A biaxial molecular magnet of spin 4 in a field along its hard axis: bounds from sums of squares

A giant spin has the anisotropy D S_z² + E′(S_x² − S_y²), with D = 1 and E′ = −0.1, so that x is its easy axis and z its hard one. The Zeeman field is (0, 0, 0.8). On the 9 states of S = 4, with [S_x, S_y] = iS_z,
H = −0.1 S_x² + 0.1 S_y² + S_z² − 0.8 S_z.
Bound the lowest eigenvalue E.

Bounds are rounded outwards (lower ones down, upper ones up). Gaps and percentages come from the printed numbers, unless stated otherwise.

A coherent state along the unit vector n has ⟨S_x²⟩ = 14 n_x² + 2, so ⟨H⟩ = −1.4 n_x² + 1.4 n_y² + 14 n_z² − 3.2 n_z + 2. At n = (√0.99, 0, 0.1), E ≤ 0.434. At the unrounded minimum the curvatures of ⟨H⟩/S are 1.400 and 7.617, so harmonic fluctuations would lower its 0.4338 by (√7.617 − √1.400)²/4, to −0.1877 (uncertified). With m the projection on the unrounded best n, the states m = 3 and 2 lie 4.51 and 7.75 above m = 4, and |⟨4|H|2⟩| ≈ 2.35. Mixing m ≥ 2 gives E ≤ −0.2253 and m ≥ 0 gives E ≤ −0.3624.

Berezin–Lieb. H is an integral over coherent-state projectors, which resolve the identity, of a function found by S_x → 5 n_x and S_x² → 5·5.5 n_x² − 2.5. So E is at least that function's minimum on the sphere. The function is −2.75 n_x² + 2.75 n_y² + 27.5 n_z² − 4 n_z − 2.5. Adding 2.75 (n² − 1) and completing squares, E ≥ −2.5 − 2.75 − 2²/30.25 ≥ −5.383.

Real squares. Adding 0.1 times the Casimir S_x² + S_y² + S_z² = 20 gives H + 2 = 0.2 S_y² + 1.1 S_z² − 0.8 S_z. Completing each square, E ≥ −2 − 0.4²/1.1 ≥ −2.146. Equality would need the sharp values S_y = 0 and S_z ≈ 0.364, against ΔS_x ΔS_y ≥ |⟨S_z⟩|/2 ≈ 0.182. Complex squares A†A, with A linear in the spin, could also use the commutators, but here the best of them give only −2.146.

Diagonalization gives E ≤ −0.4651, which is about 0.899 below the best coherent state's 0.4338. Gaps are shares of that 0.899. The harmonic estimate is too high by 31%. The best sums of squares of polynomials of degree d in the spin give these bounds, beside the (uncertified) moments of their dual solutions. Each row has its own certificate, which isn't printed.
d | operators | E ≥ | gap | ⟨S_x²⟩ | ⟨S_y²⟩ | ⟨S_z²⟩ | ⟨S_z⟩ | time
1 | 4 | −2.1452 | 187% | 19.87 | 0.002 | 0.13 | 0.36 | 20 ms
2 | 9 | −0.6304 | 18% | 13.79 | 5.74 | 0.47 | 0.37 | 50 ms
3 | 16 | −0.5649 | 11% | 13.48 | 6.03 | 0.49 | 0.38 | 0.1 s
4 | 25 | −0.5603 | 11% | 13.45 | 6.07 | 0.49 | 0.39 | 0.4 s
exact | – | −0.4652 | – | 13.88 | 5.64 | 0.48 | 0.15 | –

For other spins, with the linear terms multiplied by S/4, the energy, that scale and each method's gap are below. The row S = 4 uses the figures above, and the others unrounded ones.
S | E ≤ | scale | Berezin–Lieb | real squares | d = 1 | d = 2
2 | −0.030 | 0.683 | 374% | 89% | 89% | 5.5%
4 | −0.465 | 0.899 | 547% | 187% | 187% | 18%
8 | −4.164 | 1.54 | 611% | 234% | 234% | 12%
16 | −22.151 | 2.95 | 623% | 250% | 250% | 6.5%